He⁺, 4.5 bohr off the centre of a cavity of radius 6, m = 1: a two-sided bound from Temple's inequality, and the terms that raise the lower bound

An electron moves at distance a from a nucleus A of charge 2, fixed on the z axis at z = −2.25. Its distance from the point B on that axis at z = 2.25 is b, and a hard wall confines it to b ≤ 6. E is the lowest level with angular momentum 1 about the z axis. In atomic units
  H = −∇²/2 + V, with V = −2/a.
The task is to bound E from both sides, without a basis set. Proved bounds are rounded outwards at each step, starting from unrounded values. The window and the final percentages come from the printed energies, and a number after “at most” is rounded up.

The configurations are |a − b| ≤ 4.5 ≤ a + b with b ≤ 6. Let c = (a² + b² − 20.25)/(2ab), the cosine of the angle between the directions to A and B. The lowest state is unique and has no nodes beyond those that its symmetry forces, so it is χ times a function of a and b, where χ = x + iy. As ∇²χ = 0, ∇²(χf) = χΔf, where Δf = ∇²f + 2∇χ·∇f/χ. Then
  |∇a|² = 1, |∇b|² = 1, ∇a·∇b = c, Δa = 4/a, Δb = 4/b.

Let E₁ be the next level among states of this form, or the start of their continuum if there is none. On these states (H − E)(H − E₁) ≥ 0, as no level lies between. For a trial state with mean ⟨H⟩ < E₁ and variance σ² = ⟨H²⟩ − ⟨H⟩², that gives
  ⟨H⟩ − σ²/(E₁ − ⟨H⟩) ≤ E ≤ ⟨H⟩ (Temple's inequality).
E₁ may be replaced by a proved lower bound that is still above ⟨H⟩, but not by a variational estimate, which is too high. So first bound E₁ from below.

Share the kinetic energy between K = −κ∇²/2 − 2/a and L = −η²∇²/2, with κ + η² = 1.
Take K first, without the wall. This is hydrogen-like, with levels −2/(κn²), and among all states with this angular momentum about the axis there is one with n = 2 below those with n = 3. So its two lowest levels are at least K₀ = −1/(2κ) and K₁ = −2/(9κ).
Now take L. The kinetic energy's levels are η²j²/72, where for the two lowest of this symmetry j is the first zero of the Bessel function of order 3/2 (j² > 20.19) or 5/2 (j² > 33.21). So its two lowest levels are at least L₀ = 0.2804η² and L₁ = 0.4612η².
By Weyl's inequality, E₁ is at least K₁ + L₀ and at least K₀ + L₁. Scan η from 0 to 0.95 in steps of 0.05. Some of the results, including the best, are:
  η | K₁ + L₀ | K₀ + L₁
  0 | −0.223 | −0.500
  0.3 | −0.219 | −0.508
  0.6 | −0.247 | −0.616
  0.9 | −0.943 | −2.259
  0.35 | −0.219 | −0.514
The best is η = 0.35, which proves E₁ ≥ −0.219.

So use E₁ ≥ −0.219. Now take ψ = χwP exp(−S), where w = 36 − b² vanishes on the wall. For any function g,
  H(χg exp(−S)) = χ(Wg + ∇S·∇g − Δg/2) exp(−S), with W = V + ΔS/2 − |∇S|²/2.
The variance is the mean square of Hψ/ψ − ⟨H⟩, the deviation of the local energy. Each round shows how much of it lies in a few regions, but chooses its term by scanning a fixed list of 12 terms for P and 2 for S. A constant in a denominator is tried at two values, and the better is used. Terms are ranked by the lower bound that they give. The best term, one of the next four, the one with the lowest ⟨H⟩ and a few drawn at random are shortlisted and optimized more thoroughly, and the best of them is kept. A large variational calculation, which is no part of the proof, is done first to set the regions and the constants, to measure gains and to judge when to stop.
The tables below are only computed. Those of the shortlists use unrounded values, and leave out near-ties with the best. For each state that is kept, P is optimized again after S is rounded, and ⟨H⟩ and σ² are enclosed by quadrature with rigorous error bounds.

Start with S = 0.8a and P = 1.
Then ⟨H⟩ ≈ −0.30852 and σ² ≤ 0.0122. Temple's correction is at most 0.0122/0.0895 ≤ 0.137, which proves −0.446 ≤ E ≤ −0.3085.

Round 1. The variance in a few regions, which may overlap, is:
  region | probability | share of σ² | mean deviation there
  a < 1.1 | 5% | 40% | −0.23
  a > 4.1 | 11% | 3% | −0.009
  b > 5.1 | 6% | 43% | −0.21
With all the parameters optimized again for each shortlisted term:
  term | its coefficient | ⟨H⟩ | σ² | lower bound
  a²b² in P | 0.00078 | −0.31177 | 0.00955 | −0.4147
  b²/(5 + a) in P | 0.20 | −0.31929 | 0.00407 | −0.3598
  b² in P | 0.029 | −0.31847 | 0.00482 | −0.3669
  b⁴ in P | 0.00062 | −0.31888 | 0.00323 | −0.3512
Keep b⁴ in P, although b²/(5 + a) in P gives a lower ⟨H⟩. Rounded, S = 0.95a and P = 1 + 0.0006b⁴.
Then ⟨H⟩ ≈ −0.31896 and σ² ≤ 0.00323. Temple's correction is at most 0.00323/0.0999 ≤ 0.0324, which proves −0.3514 ≤ E ≤ −0.3189.

Round 2. The variance in a few regions, which may overlap, is:
  region | probability | share of σ² | mean deviation there
  a < 1.1 | 9% | 29% | −0.02
  a > 4.1 | 5% | 11% | −0.064
  b > 5.1 | 9% | 51% | 0.01
With all the parameters optimized again for each shortlisted term:
  term | its coefficient | ⟨H⟩ | σ² | lower bound
  a²b² in P | −0.00035 | −0.31832 | 0.00309 | −0.3495
  b²/(1 + a) in P | 0.016 | −0.31998 | 0.00263 | −0.3460
  a² in P | 0.045 | −0.32052 | 0.00209 | −0.3411
  ab² in P | −0.0029 | −0.31908 | 0.00287 | −0.3478
  ab⁴ in P | −0.00012 | −0.31938 | 0.00200 | −0.3393
Keep ab⁴ in P, although a² in P gives a lower ⟨H⟩. Rounded, S = 0.92a and P = 1 + 0.00095b⁴ − 0.00012ab⁴.
Then ⟨H⟩ ≈ −0.31942 and σ² ≤ 0.00200. Temple's correction is at most 0.00200/0.100 ≤ 0.0200, which proves −0.3395 ≤ E ≤ −0.3194.

Round 3. The variance in a few regions, which may overlap, is:
  region | probability | share of σ² | mean deviation there
  a < 1.1 | 9% | 18% | −0.024
  a > 4.1 | 5% | 20% | −0.069
  b > 5.1 | 9% | 55% | 0.02
With all the parameters optimized again for each shortlisted term:
  term | its coefficient | ⟨H⟩ | σ² | lower bound
  ab² in P | no gain (meaning under about 1% of what is left to gain)
  a² in S | −0.017 | −0.32088 | 0.00148 | −0.3354
  a² in P | 0.024 | −0.32086 | 0.00140 | −0.3346
  b²/(1 + a) in P | 0.0083 | −0.32004 | 0.00180 | −0.3378
  a³b² in P | 0.00014 | −0.32088 | 0.00135 | −0.3341
Keep a³b² in P. Rounded, S = 0.9a and P = 1 + 0.0011b⁴ − 0.00022ab⁴ + 0.00014a³b².
Then ⟨H⟩ ≈ −0.32083 and σ² ≤ 0.00137. Temple's correction is at most 0.00137/0.101 ≤ 0.0136, which proves −0.3345 ≤ E ≤ −0.3208.
In one more round, the best term closes less than a fifth of the gap from the last table's best bound to the large calculation's E, so stop here.

The window is 0.014 wide. The large variational calculation gives E ≈ −0.3214 and E₁ ≤ −0.058 (computed). So 96% of the window lies below E, and a better bound on E₁ could cut Temple's correction by at most 62%.